Is there a gap in a qutrit chain with the moves 01 ↔ 10, 02 ↔ 20 and 12 ↔ 21?

Each site of an infinite chain has the states |0⟩, |1⟩, |2⟩, and H = Σhᵢ, where hᵢ acts on 2 consecutive sites as P₁ + P₂ + 2P₃ + 2P₄, with orthogonal projectors on
P₁: |01⟩ − 3|10⟩
P₂: 2|02⟩ + |20⟩
P₃: |12⟩ − |21⟩
P₄: |00⟩
Bound Δ, the infimum of the positive spectrum over all finite defects and domain walls between zero-energy states.

Lower bounds on the levels εₘ are rounded down.

The moves conserve the counts N(1) and N(2). Up to period 3, the repeating patterns on which no term acts are 1 and 2.

On 3 sites, h₁+h₂ splits the strings on which it acts into connected classes:
000: 4
001 010 100: [[21,−3,0], [−3,10,−3], [0,−3,29]]/10, characteristic polynomial 100x³ − 600x² + 1091x − 564, eigenvalues 0.882, 2.17, 2.95
002 020 200: [[14,2,0], [2,5,2], [0,2,11]]/5, characteristic polynomial 25x³ − 150x² + 271x − 134, eigenvalues 0.805, 2.30, 2.90
011 101 110: [[1,−3,0], [−3,10,−3], [0,−3,9]]/10, eigenvalues 0, 7/10, 13/10
012 021 102 120 201 210: [[11,−10,−3,0,0,0], [−10,18,0,0,4,0], [−3,0,17,4,0,0], [0,0,4,12,0,−10], [0,4,0,0,3,−3], [0,0,0,−10,−3,19]]/10, characteristic polynomial x(2500x⁵ − 20000x⁴ + 58150x³ − 73900x² + 39036x − 7119), eigenvalues 0, 0.444, 0.526, 1.76, 2.55, …
022 202 220: [[4,2,0], [2,5,2], [0,2,1]]/5, eigenvalues 0, 3/5, 7/5
112 121 211 (and 1 more with this spectrum): [[1,−1,0], [−1,2,−1], [0,−1,1]], eigenvalues 0, 1, 3

Lower bounds. Let εₘ be the least nonzero level of m consecutive terms with open ends. Terms more than 1 apart commute, so their products are ≥ 0, and ‖h‖ ≤ 2. Squaring the block and adding its translates, as Knabe did, then gives Δ ≥ (mεₘ − 2)/(m − 1), which no length below makes positive. A semidefinite program also looks for a γ for which H² − γH splits into positive m-term pieces and positive distant products, so Δ ≥ γ.
m | largest matrix | εₘ ≥ | in the class of | unknowns in the program | γ | seconds
2 | 6 | 0.4437 | 012 | 4 | fails (≈ −0.045) | 0.02
3 | 12 | 0.2595 | 0122 | 40 | fails (≈ −0.0063) | 0.06
4 | 30 | 0.1705 | 01222 | 312 | fails (≈ −0.0016) | 0.2
5 | 90 | 0.1203 | 012222 | – | not run | 0.06
6 | 210 | 0.0895 | 0122222 | – | not run | 0.2

Upper bounds. H maps a finite defect in such patterns only to other shapes and positions of it, and any positive level among these is at least Δ (z is the Bloch phase per step, tried at ±1). A search of hundreds of defects for low levels gave these examples:
- …111 0 111… only hops, in steps of 1. On it 10H = 10 − 3z − 3z⁻¹. At z = 1 this is 2/5.
- …222 0 222… only hops, in steps of 1. On it 5H = 5 + 2z + 2z⁻¹. At z = −1 this is 1/5.
- …111 2 111… only hops, in steps of 1. On it H = 2 − z − z⁻¹. Its rank is 0 at z = 1 but 1 at z = −1. So a band rises continuously from zero, as about 1.0 times the squared change in wave number.

Hence Δ = 0, and no block of any length could give a positive bound.